Weighted clusters for a Kitaev–Γ-type model on the simplex-decorated square-octagon lattice, K = (1, 1, 1, 1), Γ = 0.5

Spins 1/2 with Pauli matrices σ = (X, Y, Z) sit on the infinite square-octagon lattice with every site replaced by a fully connected group of sites, one for each of its bonds. Its 2D cell has twelve sites (A1 to A4, B1 to B8), and A4(0,−1) is A4 shifted by (0,−1) cells. Each cell's 18 bonds form four symmetry classes:
class 1, K₁ = 1: x-bonds A1–B1, A2–B4, A3–B5, A4–B6; y-bonds A1–B2, A2–B7, A3–B3, A4–B8 (making three-site paths)
class 2, K₂ = 1: z-bonds B1–B2, B3–B5, B4–B7, B6–B8 (making dimers)
class 3, K₃ = 1: x-bonds B2–B3, B7–B8; y-bonds B1–B4, B5–B6 (making dimers)
class 4, K₄ = 1: z-bonds A1–A4(0,−1), A2–A3(1,0) (making dimers)
H = Σ K σᵞᵢσᵞⱼ + Γ Σ (σᵅᵢσᵝⱼ + σᵝᵢσᵅⱼ) counts each bond once, with Γ = 0.5. Here γ is the bond's own axis, and α and β are the other two. Bound the ground-state energy per site, e.

Bounds are rounded outwards (lower ones down, upper ones up). Gaps and percentages come from the printed numbers.

Let k₁, k₂, k₃, k₄ be the means of ⟨σᵞσᵞ⟩ over each class and g₁, g₂, g₃, g₄ those of ⟨σᵅσᵝ + σᵝσᵅ⟩ over each class. Then e = (2/3)k₁ + (1/3)k₂ + (1/3)k₃ + (1/6)k₄ + (1/3)g₁ + (1/6)g₂ + (1/6)g₃ + (1/12)g₄. A symmetry that permutes the bonds' axes permutes X, Y and Z with them, by a rotation that includes time reversal if the permutation is odd. One bond is diagonal in Bell states, with levels −1, −1, 0, 2. Term by term, e ≥ −(3/2) × 1 = −1.5000.

Any state bounds e from above. These repeat a unit along the given cell vectors, perhaps with commuting or disjoint gates on top, so that interval arithmetic can evaluate them on the infinite lattice.
optimized unit | repeated by | e ≤
twelve unentangled spins | (1,0) (0,1) | −1 + 10⁻⁶
twelve spins with 18 commuting gates exp(−iθSᶻSᶻ), one a bond, in local axes | (1,0) (0,1) | −1.0288
two 12-site clusters | (1,1) (1,−1) | −1.0234
two 12-site clusters joined by four 4-site gates | (1,1) (1,−1) | −1.0307

For Anderson's cluster bound, spread one cell's total couplings, 8 for k₁, 4 for k₂, 4 for k₃, 2 for k₄, 4 for g₁, 2 for g₂, 2 for g₃ and 1 for g₄, over the matching terms in a cluster, to make an operator W. Averaged over its symmetry copies, ⟨W⟩ = 12e in the ground state, so e ≥ λ/12 for its lowest eigenvalue λ. The weights can be tuned, and other terms added with weights that cancel over equivalent places, since neither changes that average. These are four of 20 clusters tried with tuned weights, each the best trade-off of bound and simplicity in its size range, except II, picked as a weaker contrast:
I, B1 with its three neighbours and three further sites: B1, B2, A1, B4, B3, A4(0,−1), A2
II, a class-1 bond with its three neighbours and two further sites: A1, B1, B2, A4(0,−1), B4, A2, B6(0,−1)
III, B1 with its three neighbours and five further sites: B1, B2, A1, B4, B7, A2, B3, A4(0,−1), B8
IV, a class-4 bond with its four neighbours and four further sites: A1, A4(0,−1), B1, B2, B6(0,−1), B8(0,−1), B3, B4, B5(0,−1), B7(0,−1)

The table has certified lower bounds on e, with the number of free weights in brackets. The gap is from a row's best bound to the best trial state's energy, relative to that energy's magnitude, 1.0307.
cluster | sites | bonds by class | equal weights | tuned weights | added pair terms | gap | seconds
I | 7 | 3+1+2+1 | −1.0906 | −1.0391 (6) | −1.0372 (92) | 0.63% | 9
II | 7 | 4+1+1+1 | −1.1247 | −1.0538 (6) | −1.0381 (77) | 0.72% | 4
III | 9 | 4+2+3+1 | −1.0478 | −1.0376 (12) | not run | 0.67% | 1
IV | 10 | 4+2+4+1 | −1.0357 | none free | −1.0357 (3) | 0.49% | 2

Number the sites of I from 1 to 7. Each row's terms share its weight evenly.
for | terms | equal weight | mean in a ground state of that W | tuned weight
k₁ | 1–3 | 8/3 | −0.386 | 3.9
k₁ | 2–3 | 8/3 | −0.406 | 3.9
k₁ | 4–7 | 8/3 | −0.967 | 0.2
k₂ | 1–2 | 4 | −0.702 | 4
k₃ | 1–4 | 2 | −0.172 | 2.1
k₃ | 2–5 | 2 | −0.265 | 1.9
k₄ | 3–6 | 2 | −0.398 | 2
g₁ | 1–3 | 4/3 | −0.505 | 1.9
g₁ | 2–3 | 4/3 | −0.492 | 1.9
g₁ | 4–7 | 4/3 | −0.022 | 0.2
g₂ | 1–2 | 2 | −0.252 | 2
g₃ | 1–4 | 1 | −0.755 | 1.1
g₃ | 2–5 | 1 | −0.715 | 0.9
g₄ | 3–6 | 1 | −0.585 | 1
Equal weights let k₁ be −0.967 on 4–7 but −0.386 on the equivalent 1–3. Tuning gives these two terms the weights 0.20 and 3.9, and both means become −0.510 in a mixture of the tuned W's lowest states. With these rounded weights, interval Cholesky factorization proves W ≥ −12.4694, so e ≥ −1.0392. The table's −1.0391 comes from a separate certificate, with the weights tuned to seven decimals.

That optimum still tells apart operators that the lattice makes equivalent. Added terms equalize the set below, the best of up to four tried, using two of the 86 further free weights.
added terms | mean beforehand | weight
Z₁X₇ | 0.490 | 0.19
X₃Z₄ | 0.410 | −0.15
Y₃Z₅ | 0.422 | −0.04
The 14 earlier weights are now 3.82, 3.74, 0.44, 4, 2.25, 1.75, 2, 1.98, 1.8, 0.22, 2, 1.2, 0.8, 1. With this rounding, W ≥ −12.4609, so e ≥ −1.0385, a gain of 0.0007. The table's −1.0372 comes from a separate certificate, with all 92 free weights tuned to seven decimals.

The best lower bound is the table's entry for IV with equal weights, whose certificate isn't printed. So −1.0357 ≤ e ≤ −1.0307, which is 0.0307 to 0.0357 below the unentangled state's −1. Diagonalizing 12 sites with periods (1,0) (0,1) gives an uncertified −1.0313.
uncertified mean | optimum of cluster IV | best trial state | difference × coefficient in e
k₁ | −0.5141 | −0.5143 | −0.0001
k₂ | −0.5135 | −0.5114 | 0.0007
k₃ | −0.2407 | −0.1873 | 0.0178
k₄ | −0.1996 | −0.1789 | 0.0035
g₁ | −0.4356 | −0.4481 | −0.0042
g₂ | −0.4465 | −0.4514 | −0.0008
g₃ | −0.7420 | −0.7995 | −0.0096
g₄ | −0.7799 | −0.8080 | −0.0023
The last column adds up to 0.0050, which is cluster IV's gap.

Retuning cluster I, without added terms, at other values of Γ gives these bounds, beside some of its uncertified means:
Γ | e ≥ | g₁ | g₂ | g₃ | g₄
−0.1 | −0.8470 | 0.29 | 0.23 | 0.06 | 0.03
0.1 | −0.8370 | −0.19 | −0.02 | −0.12 | −0.05
0.3 | −0.9055 | −0.33 | −0.30 | −0.39 | −0.38
0.7 | −1.2114 | −0.48 | −0.48 | −0.88 | −0.87
0.9 | −1.4012 | −0.49 | −0.49 | −0.96 | −0.96
1.3 | −1.8085 | −0.51 | −0.51 | −1.09 | −1.09
Used as a trial state at another Γ, the original ground state has energy e + ((2/3)g₁ + (1/3)g₂ + (1/3)g₃ + (1/6)g₄)(Γ − 0.5), which can't be below that row's bound. Since e ≤ −1.0307, Γ = 0.7 gives (2/3)g₁ + (1/3)g₂ + (1/3)g₃ + (1/6)g₄ ≥ (−1.2114 + 1.0307)/0.2 ≥ −0.904 and Γ = 0.3 gives (2/3)g₁ + (1/3)g₂ + (1/3)g₃ + (1/6)g₄ ≤ (−0.9055 + 1.0307)/(−0.2) ≤ −0.626.